Two-dimensional BN¹¹⁺ at a bond length of 0.8, odd in x: a short moment bootstrap, with its complete proof

An electron moves in the xz plane around two fixed nuclei on the z axis: A, of charge 7, at z = −0.4, and B, of charge 5, at z = 0.4. Its distances are a from A and b from B. E is the lowest level that is odd in x. In atomic units, without the constant Coulomb energy between A and B,
  H = −∇²/2 + V, with V = −7/a − 5/b.
A large variational calculation gives E ≈ −17.2928 (computed), and the continuum for this symmetry starts at 0. The task is to bound E from below without a basis set, by a proof that can be checked by hand.

Use the elliptic coordinates λ = 5(a + b)/4 and μ = 5(a − b)/4, and let p = λ² − μ², so that λ ≥ 1, −1 ≤ μ ≤ 1 and V = 5μ/p − 30λ/p. The lowest state is unique and has no nodes beyond those that its symmetry forces, so it is χ times a function of λ and μ, where χ = x. As ∇²χ = 0, ∇²(χf) = χΔf, where Δf = ∇²f + 2∇χ·∇f/χ. Then
  |∇λ|² = 25(λ² − 1)/(4p), |∇μ|² = 25(1 − μ²)/(4p), ∇λ·∇μ = 0, Δλ = 75λ/(4p), Δμ = −75μ/(4p).

Let ψ be the lowest state, ⟨X⟩ the mean of X with weight |ψ|², and g = ∇ ln(ψ/χ). For any function f, ⟨f(H − E)⟩ = 0, which after integrating by parts reads
  ⟨f|g|²/2 + f(V − E) − Δf/4⟩ = 0.
For any vector field Y, integrating by parts gives
  ⟨Y·g + div Y/2⟩ = 0,
where div includes the weight |χ|², so that div(h∇v) = ∇h·∇v + hΔv. Here Y and ∇f must stay bounded near the charges, have no jumps, and grow at most like a power, so that no boundary term is left. The bootstrap keeps a few of these identities, forgets that they come from a wave function, and allows any probability distribution of the configuration and of g that satisfies them. The bound is the lowest energy of any allowed distribution. An identity that this distribution already satisfies can't improve it alone. One that it violates may not either, if other distributions tie with it. To prove a bound, add the identities with multipliers, so that f and Y become sums. Completing the square in g gives
  ⟨f(V − E) − Δf/4 + div Y/2 − |Y|²/(2f)⟩ ≤ 0, provided that f ≥ 0.
So if the function in these brackets is nowhere negative with E₀ in place of E, then (E − E₀)⟨f⟩ ≥ 0, and E ≥ E₀. “Proved” means that this was verified rigorously for all configurations by Bernstein subdivision. Proved bounds are rounded outwards. Limits are for ε → 0⁺, and a vanishing probability can still add to a mean that is large there. The distributions are rounded, so they meet even the kept identities only to within about 3% of their terms.

Each round scans a list of 18 simple identities for single additions, taking each f with its matching Y. It also looks for groups, by adding all the identities up to some degree and, if they gain, dropping the least useful in turn. It sets aside additions that gain too little, are numerically doubtful, or would bring more than 6 new identities or 10 in all. Of the rest it keeps the one with the largest estimate of ln(old gap/new gap)/(n + 1), even if another has a better bound. Here n is the number of identities added, and the gap is to the computed E. Any other additions shown are picked afterwards, and only if their bounds are worse and don't nearly tie. The tests on the distributions also come afterwards, and play no part in the choice.

Start with (1) and (2):
  (1) f = 1: ⟨|g|²⟩/2 + 5⟨μ/p⟩ − 30⟨λ/p⟩ − E = 0.
  (2) Y = ∇λ: ⟨∇λ·g⟩ + 75⟨λ/p⟩/8 = 0.
With f = 1 and Y = 3.74∇λ, E ≥ −44 is proved.
The allowed distribution with the lowest energy is about this one (computed), which no wave function has:
  probability 1 at λ = 1/ε + 1, μ = 0 (far away, in the midplane), with g = −3.74∇λ
  probability 5ε at λ = 1, μ = ε − 1 (at A), with g = −3.74∇λ

Round 1. Some of the candidate identities, tested on this distribution with E = −44:
  (3) Y = λ∇μ: ⟨λ∇μ·g⟩ − 75⟨λμ/p⟩/8 = 0.
    Here the left side is 0 + 23.4 ≈ 23.4.
  (4) Y = μ∇μ: ⟨μ∇μ·g⟩ + 25⟨1/p⟩/8 − 25⟨μ²/p⟩/2 = 0.
    Here the left side is 0 + 7.8 − 31.3 ≈ −23.5.
  (5) Y = ∇μ: ⟨∇μ·g⟩ − 75⟨μ/p⟩/8 = 0.
    Here the left side is 0 + 23.4 ≈ 23.4.
  (6) f = λ: ⟨λ|g|²⟩/2 − 75⟨λ/p⟩/16 − 30⟨λ²/p⟩ + 5⟨λμ/p⟩ − E⟨λ⟩ = 0.
    Here the left side tends to +∞.
  (7) Y = λ∇λ: ⟨λ∇λ·g⟩ + 25⟨λ²/p⟩/2 − 25⟨1/p⟩/8 = 0.
    Here the left side tends to −∞.
  (8) f = μ: ⟨μ|g|²⟩/2 + 75⟨μ/p⟩/16 − 30⟨λμ/p⟩ + 5⟨μ²/p⟩ − E⟨μ⟩ = 0.
    Here the left side is 0 − 11.7 + 75.0 + 12.5 + 0 ≈ 75.8.
  (9) Y = μ∇λ: ⟨μ∇λ·g⟩ + 75⟨λμ/p⟩/8 = 0.
    Here the left side is 0 − 23.4 ≈ −23.4.
Adding identities to those kept so far would give (computed):
  (3): E ≥ −33.9
  (4): E ≥ −19.2
  (5): E ≥ −32.0
  (6) and (7): E ≥ −41.4
  (8) and (9): E ≥ −39.1
Keep (4). With f = 1 and Y = 2.3∇λ − 1.9μ∇μ, E ≥ −19.29 is proved.
The allowed distribution with the lowest energy is about this one (computed), which no wave function has:
  probability 1 at λ = 1.38, μ = −0.69 (0.28 from A), with g = −2.3∇λ − 1.31∇μ

Round 2. Some of the candidate identities, tested on this distribution with E = −19.29:
  (5) as above.
    Here the left side is −3.00 + 4.53 ≈ 1.53.
  (9) as above.
    Here the left side is 6.28 − 6.25 ≈ 0.03.
  (6) as above.
    Here the left side is 17.2 − 4.5 − 40.0 − 3.3 + 26.6 ≈ −4.0.
  (7) as above.
    Here the left side is −12.6 + 16.7 − 2.2 ≈ 1.9.
  (8) as above.
    Here the left side is −8.6 − 2.3 + 20.0 + 1.7 − 13.3 ≈ −2.5.
Adding identities to those kept so far would give (computed):
  (5): E ≥ −18.24
  (9): no gain (meaning under about 1% of what is left to gain)
  (6) and (7): E ≥ −19.17
  (8) and (9): E ≥ −18.47
Keep (5). With f = 1 and Y = 2.2∇λ + (0.67 − 1.22μ)∇μ, E ≥ −18.27 is proved.
The allowed distribution with the lowest energy is about this one (computed), which no wave function has:
  probability 0.934 at λ = 1.4, μ = −0.66 (0.30 from A), with g = −2.2∇λ − 1.48∇μ
  probability 0.066 at λ = 1.4, μ = 1 (on the axis, 0.16 from B), with g = −2.2∇λ + 0.55∇μ

Round 3. Some of the candidate identities, tested on this distribution with E = −18.27:
  (10) Y = μ²∇μ: ⟨μ²∇μ·g⟩ + 25⟨μ/p⟩/4 − 125⟨μ³/p⟩/8 = 0.
    Here the left side is −1.39 − 2.10 + 1.68 ≈ −1.81.
  (3) as above.
    Here the left side is −4.48 + 4.41 ≈ −0.07.
  (11) f = λμ: ⟨λμ|g|²⟩/2 + 5⟨λμ²/p⟩ − 30⟨λ²μ/p⟩ − E⟨λμ⟩ = 0.
    Here the left side is −9.0 + 2.3 + 19.7 − 14.1 ≈ −1.1.
  (12) Y = λμ∇λ: ⟨λμ∇λ·g⟩ + 25⟨λ²μ/p⟩/2 − 25⟨μ/p⟩/8 = 0.
    Here the left side is 6.20 − 8.22 + 1.05 ≈ −0.97.
  (13) f = μ²: ⟨μ²|g|²⟩/2 − 25⟨1/p⟩/8 + 25⟨μ²/p⟩/2 − 30⟨λμ²/p⟩ + 5⟨μ³/p⟩ − E⟨μ²⟩ = 0.
    Here the left side is 5.9 − 2.1 + 4.2 − 14.1 − 0.5 + 8.6 ≈ 2.0.
  (14) Y = μ²∇λ: ⟨μ²∇λ·g⟩ + 75⟨λμ²/p⟩/8 = 0.
    Here the left side is −4.43 + 4.41 ≈ −0.02.
  (9) as above.
    Here the left side is 4.43 − 4.41 ≈ 0.02.
Adding identities to those kept so far would give (computed):
  (10): E ≥ −17.58
  (3): no gain
  (11) and (12): no gain
  (13) and (14): E ≥ −17.80
  (9): no gain
Keep (10). The optimum is near f = 1 and Y = 2.12∇λ + (0.891 − 1.27μ − 0.474μ²)∇μ.
The search goes on, and adds identities in two more rounds. A short proof is then sought for each round in turn, from the last back, and this is the latest round that gives one. The best bound proved along the way, by Bernstein subdivision, is E ≥ −17.386, with f = 1 − 0.06λ + 0.017λ² and Y = (1.877 + 0.09λ + 0.002μ)∇λ + (0.856 − 0.01λ − 1.19μ − 0.44μ²)∇μ.

No short proof is found for E₀ = −17.6, so settle for E₀ = −17.7. Try larger and larger scales for the multipliers, rounding them to whole numbers one at a time and optimizing the rest again. The shortest proof found has f = 19 and Y = 40∇λ + (17 − 24μ − 9μ²)∇μ. Then
  Δf = 0
  div Y = −75(8 − 40λ + 23μ − 32μ² − 15μ³)/(4p)
  |Y|² = 10000(λ² − 1)/p + 25(1 − μ²)(17 − 24μ − 9μ²)²/(4p)
  U = f(V − E₀) − Δf/4 + div Y/2 = 0.025(13452p − 25(120 + 312λ + 193μ − 480μ² − 225μ³))/p
No term of f is negative, so it remains to show that 2fU ≥ |Y|². Multiply by D = 20(λ² − μ²), which is positive:
  2DU = −3000 − 7800λ − 4825μ + 13452λ² − 1452μ² + 5625μ³
  D|Y|² = −163875 − 102000μ + 200000λ² − 2375μ² + 156000μ³ − 23625μ⁴ − 54000μ⁵ − 10125μ⁶
  N = D(2fU − |Y|²) = 106875 − 148200λ + 10325μ + 55588λ² − 25213μ² − 49125μ³ + 23625μ⁴ + 54000μ⁵ + 10125μ⁶
N/(Df²) is lowest near λ = 1.4, μ = 0.66, so try simple squares, including some that are small there, along with factors that can't be negative in any configuration, and choose among them by linear programming:
  N = 6175(4 − 3λ)² + 5500(1 + μ)(1 − 2μ²)² + 2250(1 + μ)²(1 − 2μ²)² + 3100μ²(1 + μ)(1 − 2μ)² + 25(1 + μ)(13 + 7μ² + 64μ⁴) + 13λ² + 262μ² + 25μ⁴ + 1125μ⁶
In the final forms, every term is a product of squares and of factors that are nonnegative in the allowed ranges, so N ≥ 0 everywhere, and E ≥ −17.7.